Testing the correlations of five spins 1/2

Let Cᵢⱼ = 4⟨Sᵢ·Sⱼ⟩, with ħ = 1. Does any state have these values?
  (a) C₁₂ = −1.2, C₁₃ = −1, C₁₄ = −0.6, C₁₅ = −0.9, C₂₃ = −0.8, C₂₄ = −0.8, C₂₅ = −0.9, C₃₄ = −0.4, C₃₅ = −1.1, C₄₅ = −1.2
  (b) C₁₂ = −1.2, C₁₃ = −0.3, C₁₄ = −0.7, C₁₅ = −0.5, C₂₃ = −1.2, C₂₄ = −0.2, C₂₅ = 0.3, C₃₄ = −0.5, C₃₅ = −2.2, C₄₅ = −0.2
  (c) C₁₂ = −2.7, C₁₃ = 0.1, C₁₄ = 0, C₁₅ = −0.1, C₂₃ = 0, C₂₄ = −0.3, C₂₅ = 0, C₃₄ = 0.3, C₃₅ = −1, C₄₅ = −0.3

(a) Each lies in a pair's range, [−3, 1]. The total spin S of a group fixes Σ Sᵢ·Sⱼ over its pairs at [S(S+1) − Σ s(s+1)]/2, and two groups with largest spins a ≥ b have a scalar product of at least −b(a + 1). So sums of C have floors, which the tables test on each group of sites.

For three sites, the sum over all pairs is at least 4·(3/4 − 3·(3/4))/2, at S = 1/2. The sum from each site in turn to the rest, such as C₁₂ + C₁₃, is at least 4·(−1/2)·2.
sites | all pairs ≥ −3 | each site with the rest ≥ −4
1 2 3 | −3 | −2.2, −2, −1.8
1 2 4 | −2.6 | −1.8, −2, −1.4
1 2 5 | −3 | −2.1, −2.1, −1.8
1 3 4 | −2 | −1.6, −1.4, −1
1 3 5 | −3 | −1.9, −2.1, −2
1 4 5 | −2.7 | −1.5, −1.8, −2.1
2 3 4 | −2 | −1.6, −1.2, −1.2
2 3 5 | −2.8 | −1.7, −1.9, −2
2 4 5 | −2.9 | −1.7, −2, −2.1
3 4 5 | −2.7 | −1.5, −1.6, −2.3

For four sites, the sum over all pairs is at least 4·(0 − 4·(3/4))/2, at S = 0. The sum from each site in turn to the rest, such as C₁₂ + C₁₃ + C₁₄, is at least 4·(−1/2)·(5/2). The three ways of splitting them into two pairs give sums such as C₁₃ + C₁₄ + C₂₃ + C₂₄, of at least 4·(−1)·2.
sites | all pairs ≥ −6 | each site with the rest ≥ −5 | two against two ≥ −8
1 2 3 4 | −4.8 | −2.8, −2.8, −2.2, −1.8 | −3.2, −3, −3.4
1 2 3 5 | −5.9 | −3.1, −2.9, −2.9, −2.9 | −3.6, −4, −4.2
1 2 4 5 | −5.6 | −2.7, −2.9, −2.6, −3 | −3.2, −4.1, −3.9
1 3 4 5 | −5.2 | −2.5, −2.5, −2.2, −3.2 | −3, −3.5, −3.9
2 3 4 5 | −5.2 | −2.5, −2.3, −2.4, −3.2 | −3.2, −3.3, −3.9

For five sites, the sum over all pairs is at least 4·(3/4 − 5·(3/4))/2, at S = 1/2. The sum from each site in turn to the rest, such as C₁₂ + C₁₃ + C₁₄ + C₁₅, is at least 4·(−1/2)·3.
sites | all pairs ≥ −6 | each site with the rest ≥ −6
1 2 3 4 5 | −8.9 | −3.7, −3.7, −3.3, −3, −4.1

So no state has them: C₁₂ + C₁₃ + C₁₄ + C₁₅ + C₂₃ + C₂₄ + C₂₅ + C₃₄ + C₃₅ + C₄₅ = −1.2 − 1 − 0.6 − 0.9 − 0.8 − 0.8 − 0.9 − 0.4 − 1.1 − 1.2 = −8.9 is 48% beyond its floor.

(b) Each lies in a pair's range, [−3, 1].

sites | all pairs ≥ −3 | each site with the rest ≥ −4
1 2 3 | −2.7 | −1.5, −2.4, −1.5
1 2 4 | −2.1 | −1.9, −1.4, −0.9
1 2 5 | −1.4 | −1.7, −0.9, −0.2
1 3 4 | −1.5 | −1, −0.8, −1.2
1 3 5 | −3 | −0.8, −2.5, −2.7
1 4 5 | −1.4 | −1.2, −0.9, −0.7
2 3 4 | −1.9 | −1.4, −1.7, −0.7
2 3 5 | −3.1 | −0.9, −3.4, −1.9
2 4 5 | −0.1 | 0.1, −0.4, 0.1
3 4 5 | −2.9 | −2.7, −0.7, −2.4

So no state has them: C₂₃ + C₂₅ + C₃₅ = −1.2 + 0.3 − 2.2 = −3.1 is 3.3% beyond its floor.

(c) Each lies in a pair's range, [−3, 1].

sites | all pairs ≥ −3 | each site with the rest ≥ −4
1 2 3 | −2.6 | −2.6, −2.7, 0.1
1 2 4 | −3 | −2.7, −3, −0.3
1 2 5 | −2.8 | −2.8, −2.7, −0.1
1 3 4 | 0.4 | 0.1, 0.4, 0.3
1 3 5 | −1 | 0, −0.9, −1.1
1 4 5 | −0.4 | −0.1, −0.3, −0.4
2 3 4 | 0 | −0.3, 0.3, 0
2 3 5 | −1 | 0, −1, −1
2 4 5 | −0.6 | −0.3, −0.6, −0.3
3 4 5 | −1 | −0.7, 0, −1.3

For four sites, the sum over all pairs is at least 4·(0 − 4·(3/4))/2, at S = 0. The sum from each site in turn to the rest, such as C₁₂ + C₁₃ + C₁₄, is at least 4·(−1/2)·(5/2). The three ways of splitting them into two pairs give sums such as C₁₃ + C₁₄ + C₂₃ + C₂₄, of at least 4·(−1)·2.
sites | all pairs ≥ −6 | each site with the rest ≥ −5 | two against two ≥ −8
1 2 3 4 | −2.6 | −2.6, −3, 0.4, 0 | −0.2, −2.4, −2.6
1 2 3 5 | −3.7 | −2.7, −2.7, −0.9, −1.1 | 0, −3.8, −3.6
1 2 4 5 | −3.4 | −2.8, −3, −0.6, −0.4 | −0.4, −3.4, −3
1 3 4 5 | −1 | 0, −0.6, 0, −1.4 | −0.8, 0, −1.2
2 3 4 5 | −1.3 | −0.3, −0.7, −0.3, −1.3 | −1, 0, −1.6

For five sites, the sum over all pairs is at least 4·(3/4 − 5·(3/4))/2, at S = 1/2. The sum from each site in turn to the rest, such as C₁₂ + C₁₃ + C₁₄ + C₁₅, is at least 4·(−1/2)·3.
sites | all pairs ≥ −6 | each site with the rest ≥ −6
1 2 3 4 5 | −4 | −2.7, −3, −0.6, −0.3, −1.4

All pass, which alone proves nothing. They belong to the mixture of 60% (1,2)↑₃↑₄↓₅, 30% (1,2)↓₃↑₄↑₅ and 10% (2,4)↑₁↑₃↓₅, where (i,j) is a singlet and an arrow a fully polarized spin.